Proving Temple's hypothesis for ¹Σ⁺, ³Σ⁺ and ³Π in He₂H₂⁴⁺ (line, R = 1.5 bohr)

Two electrons move in the continuum around fixed nuclei: He(1), He(2), H(1) and H(2) lie on a line in that order, with spacing R, where R = 1.5. In atomic units Ĥ = h₁ + h₂ + 1/r₁₂, with h = −∇²/2 − 2/r_He(1) − 2/r_He(2) − 1/r_H(1) − 1/r_H(2). Energies omit the nuclear repulsion, 1/1.5 + 2/1.5 + 4/1.5 + 2·2/3 + 2/4.5 ≈ 6.444. The point group is C∞v, of whose rotations about the z axis only multiples of 45° are used to sort the states. In each of the sectors ¹Σ⁺ (totally symmetric), ³Σ⁺ and ³Π (transforming like x), the levels are E₀ ≤ E₁ ≤ …, with each multiplet counted once. How much repulsion must a bound on E₁ keep for Temple's inequality to bound E₀?

Bounds are rounded outwards (lower ones and ρ down, upper ones up). Gaps and widths come from the printed numbers, and the gaps are rounded up.

For a normalized ψ of K symmetrized correlated Gaussians, λ = ⟨Ĥ⟩ is an upper bound and r = (Ĥ − λ)ψ is the residual. If λ < ρ ≤ E₁, then (Ĥ − E₀)(Ĥ − ρ) ≥ 0, which gives Temple's E₀ ≥ λ − ‖r‖²/(ρ − λ). Even with half its kinetic energy, h is certified to stay above −7.1. So with T the electrons' kinetic energy and any s > 0, Ĥ + c ≥ (T + s)/2 for c = 14.2 + s/2. Dividing the product by Ĥ + c discounts the residual's short wavelengths, and gives the weighted bound E₀ ≥ λ − μ(ρ + c)/(ρ − λ) for a certified μ ≥ 2⟨r|(T + s)⁻¹|r⟩. Both norms are rounded up far enough to cover the rounding of λ.

The states of h below −1.12 are counted by the eigenvalues above 1 of its Birman–Schwinger kernel. Expanding that in 1540 Sturmians, with a bound on the rest, shows that eigenvalue number 18 is at most 0.972, so there are only 17: 7×σ + 4×π + δ. Gaussian orbitals |i⟩ approximate those, and 5×σ + 3×π + δ more, marked °, allow for correlation. Bounds on their residuals prove h ≥ Σ eᵢ|i⟩⟨i| − 1.12(1 − P), where P projects on all 30. These are the main ones used below, with their radius about the centre of charge, their mean inverse distance from each kind of centre (which shows where they sit) and their e:

orbital | √⟨r²⟩ | ⟨1/r_He(1)⟩ | ⟨1/r_He(2)⟩ | ⟨1/r_H(1)⟩ | ⟨1/r_H(2)⟩ | e
1σ | 1.13 | 1.02 | 1.74 | 0.58 | 0.31 | −4.457
2σ | 1.67 | 1.67 | 1.03 | 0.54 | 0.28 | −3.600
3σ | 1.89 | 0.44 | 0.73 | 1.22 | 0.73 | −2.709
1π | 1.79 | 0.58 | 0.73 | 0.49 | 0.30 | −2.262
4σ | 2.7 | 0.37 | 0.55 | 0.60 | 0.89 | −1.882
5σ | 2.4 | 0.55 | 0.57 | 0.52 | 0.38 | −1.795
2π | 2.4 | 0.49 | 0.49 | 0.51 | 0.38 | −1.692
6σ | 3.3 | 0.61 | 0.47 | 0.31 | 0.28 | −1.501
3π | 3.3 | 0.37 | 0.44 | 0.37 | 0.33 | −1.310
5π° | 2.5 | 0.48 | 0.58 | 0.66 | 0.38 | −0.893
9σ° | 2.5 | 0.54 | 0.78 | 0.70 | 0.49 | −0.868
11σ° | 2.7 | 1.61 | 0.66 | 0.46 | 0.27 | −0.558

Without repulsion a configuration has its bare energy, the sum of its e. A state with an electron outside P is only known to lie above −4.457 − 1.12 = −5.577, a ceiling on every bound from these orbitals. Bazley's projection restores part of the repulsion: by Cauchy–Schwarz, 1/r₁₂ is at least the operator that is (Q r₁₂ Q)⁻¹ on a set Q of configurations and 0 elsewhere, so that replacement lowers every level. A bound is set either by an eigenvalue of the matrix inside Q or by something left outside. Q starts from the lowest two configurations. Each later step adds the lowest one outside if that holds the bound down, and otherwise the one that gains most at that step. The first few give a certificate: with their bare energies D on a diagonal and a rounded matrix M ≥ Q r₁₂ Q, completing squares in D + M⁻¹ − x leaves as many negative ones as there are eigenvalues below x. That is done with the exact M⁻¹ and shown rounded, without terms under 0.0005, and rounding M and x can leave it a little below the table's row for the same configurations. The conclusions use each table's last row, and not these short certificates. Each table also shows how far below λ the two bounds on E₀ fall with that ρ, rounded up.

¹Σ⁺ has 12·13/2 (σ⊗σ) + 7·8/2 (π⊗π) + 2·3/2 (δ⊗δ) = 109 configurations. With K = 256 (46 s), λ = −7.9367087, ‖r‖² = 0.134, s = 2, c = 15.2 and μ = 8.30×10⁻⁶.

added to Q | its bare energy | ρ set by | ρ | ρ − λ | Temple gap | weighted gap
nothing |  | 1σ 2σ | −8.057 | −0.1202913 | no bound | no bound
(1σ)² | −4.457 − 4.457 = −8.914 | 1σ 2σ | −8.057 | −0.1202913 | no bound | no bound
1σ 2σ | −4.457 − 3.600 = −8.057 | (2σ)² | −7.200 | 0.7367087 | 0.182 | 0.0000902
(2σ)² | −3.600 − 3.600 = −7.200 | Q's matrix | −7.193 | 0.7437087 | 0.181 | 0.0000894
1σ 6σ | −4.457 − 1.501 = −5.958 | Q's matrix | −7.178 | 0.7587087 | 0.177 | 0.0000878
1σ 11σ° | −4.457 − 0.558 = −5.015 | Q's matrix | −7.167 | 0.7697087 | 0.175 | 0.0000867
2σ 5σ | −3.600 − 1.795 = −5.395 | 1σ 3σ | −7.166 | 0.7707087 | 0.174 | 0.0000866
all 109 |  | Q's matrix | −7.095 | 0.8417087 | 0.160 | 0.0000800

In this order it takes two configurations to lift ρ above λ. For the first three, with x = −7.194:

rows of M | rows of M⁻¹, to four decimals | diagonal of D + M⁻¹ − x
1.213  −0.138  −0.315 | 0.8764  0.0715  0.1691 | −0.8436
−0.138  1.188  0.213 | 0.0715  0.8689  −0.1054 | 0.0059
−0.315  0.213  1.543 | 0.1691  −0.1054  0.6971 | 0.6911

The quadratic form is about −0.844(v₁ − 0.085v₂ − 0.200v₃)² + 0.725(v₃ − 0.126v₂)² + 0.0006v₂². Outside Q nothing is below 1σ 3σ at −7.166, so E₁ ≥ −7.194, against the table's −7.193.

³Σ⁺ has 12·11/2 (σ⊗σ) + 7·6/2 (π⊗π) + 2·1/2 (δ⊗δ) = 88 configurations. With K = 256 (50 s), λ = −7.4500468, ‖r‖² = 0.156, s = 2, c = 15.2 and μ = 8.19×10⁻⁶.

added to Q | its bare energy | ρ set by | ρ | ρ − λ | Temple gap | weighted gap
nothing |  | 1σ 3σ | −7.166 | 0.2840468 | 0.550 | 0.0002317
1σ 2σ | −4.457 − 3.600 = −8.057 | 1σ 3σ | −7.166 | 0.2840468 | 0.550 | 0.0002317
1σ 3σ | −4.457 − 2.709 = −7.166 | Q's matrix | −6.734 | 0.7160468 | 0.218 | 0.0000969
1σ 4σ | −4.457 − 1.882 = −6.339 | Q's matrix | −6.725 | 0.7250468 | 0.216 | 0.0000958
2σ 3σ | −3.600 − 2.709 = −6.309 | Q's matrix | −6.719 | 0.7310468 | 0.214 | 0.0000951
1σ 5σ | −4.457 − 1.795 = −6.252 | Q's matrix | −6.716 | 0.7340468 | 0.213 | 0.0000947
1σ 9σ° | −4.457 − 0.868 = −5.325 | Q's matrix | −6.714 | 0.7360468 | 0.212 | 0.0000945
all 88 |  | Q's matrix | −6.697 | 0.7530468 | 0.208 | 0.0000925

Dropping the repulsion already gives ρ > λ. For the first three, with x = −6.726:

rows of M | rows of M⁻¹, to four decimals | diagonal of D + M⁻¹ − x
1.818  −0.166  0.067 | 0.5537  0.0380  −0.0060 | −0.7773
−0.166  2.340  −0.517 | 0.0380  0.4473  0.0780 | 0.0073
0.067  −0.517  2.933 | −0.0060  0.0780  0.3548 | 0.7418

The quadratic form is about −0.777(v₁ − 0.049v₂ + 0.008v₃)² + 0.742(v₃ + 0.105v₂)² + 0.0010v₂². Outside Q nothing is below 2σ 3σ at −6.309, so E₁ ≥ −6.726, against the table's −6.725.

³Π has 12·7 (σ⊗π) + 7·2 (π⊗δ) = 98 configurations. With K = 256 (76 s), λ = −6.146220, ‖r‖² = 0.138, s = 5, c = 16.7 and μ = 3.28×10⁻⁵. This ψ also reaches ³Φ, which Bazley's bound puts above −5.577.

added to Q | its bare energy | ρ set by | ρ | ρ − λ | Temple gap | weighted gap
nothing |  | 1σ 2π | −6.149 | −0.002780 | no bound | no bound
1σ 1π | −4.457 − 2.262 = −6.719 | 1σ 2π | −6.149 | −0.002780 | no bound | no bound
1σ 2π | −4.457 − 1.692 = −6.149 | 2σ 1π | −5.862 | 0.284220 | 0.486 | 0.001251
2σ 1π | −3.600 − 2.262 = −5.862 | 1σ 3π | −5.767 | 0.379220 | 0.364 | 0.000946
1σ 3π | −4.457 − 1.310 = −5.767 | Q's matrix | −5.750 | 0.396220 | 0.349 | 0.000907
1σ 5π° | −4.457 − 0.893 = −5.350 | Q's matrix | −5.739 | 0.407220 | 0.339 | 0.000883
2σ 3π | −3.600 − 1.310 = −4.910 | Q's matrix | −5.736 | 0.410220 | 0.337 | 0.000877
all 98 |  | Q's matrix | −5.725 | 0.421220 | 0.328 | 0.000855

In this order it takes two configurations to lift ρ above λ. For the first three, with x = −5.75:

rows of M | rows of M⁻¹, to four decimals | diagonal of D + M⁻¹ − x
1.933  −0.133  0.098 | 0.5202  0.0258  −0.0220 | −0.4488
−0.133  2.516  −0.194 | 0.0258  0.4016  0.0361 | 0.0026
0.098  −0.194  2.087 | −0.0220  0.0361  0.4835 | 0.3715

The quadratic form is about −0.449(v₁ − 0.057v₂ + 0.049v₃)² + 0.373(v₃ + 0.094v₂)² + 0.0008v₂². Outside Q nothing is below 1σ 3π at −5.767, so E₁ ≥ −5.767.

Below, E₀ is enclosed by λ and the smallest gap. Separate Ritz calculations bound E₁ from above. The width of E₀'s enclosure is given relative to the ionization energy (the ion's ground energy, from a separate trial function, less this level's upper bound: −4.456 + 7.936 = 3.480 for ¹Σ⁺, −4.456 + 7.450 = 2.994 for ³Σ⁺, −4.456 + 6.146 = 1.690 for ³Π).

sector | leading configurations of E₀ → E₁ (uncertified) | E₀ | width | E₁ | E₁ − E₀
¹Σ⁺ | (1σ)² (92%) → 1σ 2σ (84%) | [−7.9367887, −7.9367087] | 0.0023% | [−7.095, −7.037] | [0.841, 0.900]
³Σ⁺ | 1σ 2σ (98%) → 1σ 3σ (96%) | [−7.4501393, −7.4500468] | 0.0031% | [−6.697, −6.689] | [0.753, 0.762]
³Π | 1σ 1π (96%) → 1σ 2π (94%) | [−6.147075, −6.146220] | 0.051% | [−5.725, −5.707] | [0.421, 0.441]

The lowest triplet is ³Σ⁺, as the same methods give ³Π ≥ −6.147075 and at least −5.577 in every other sector.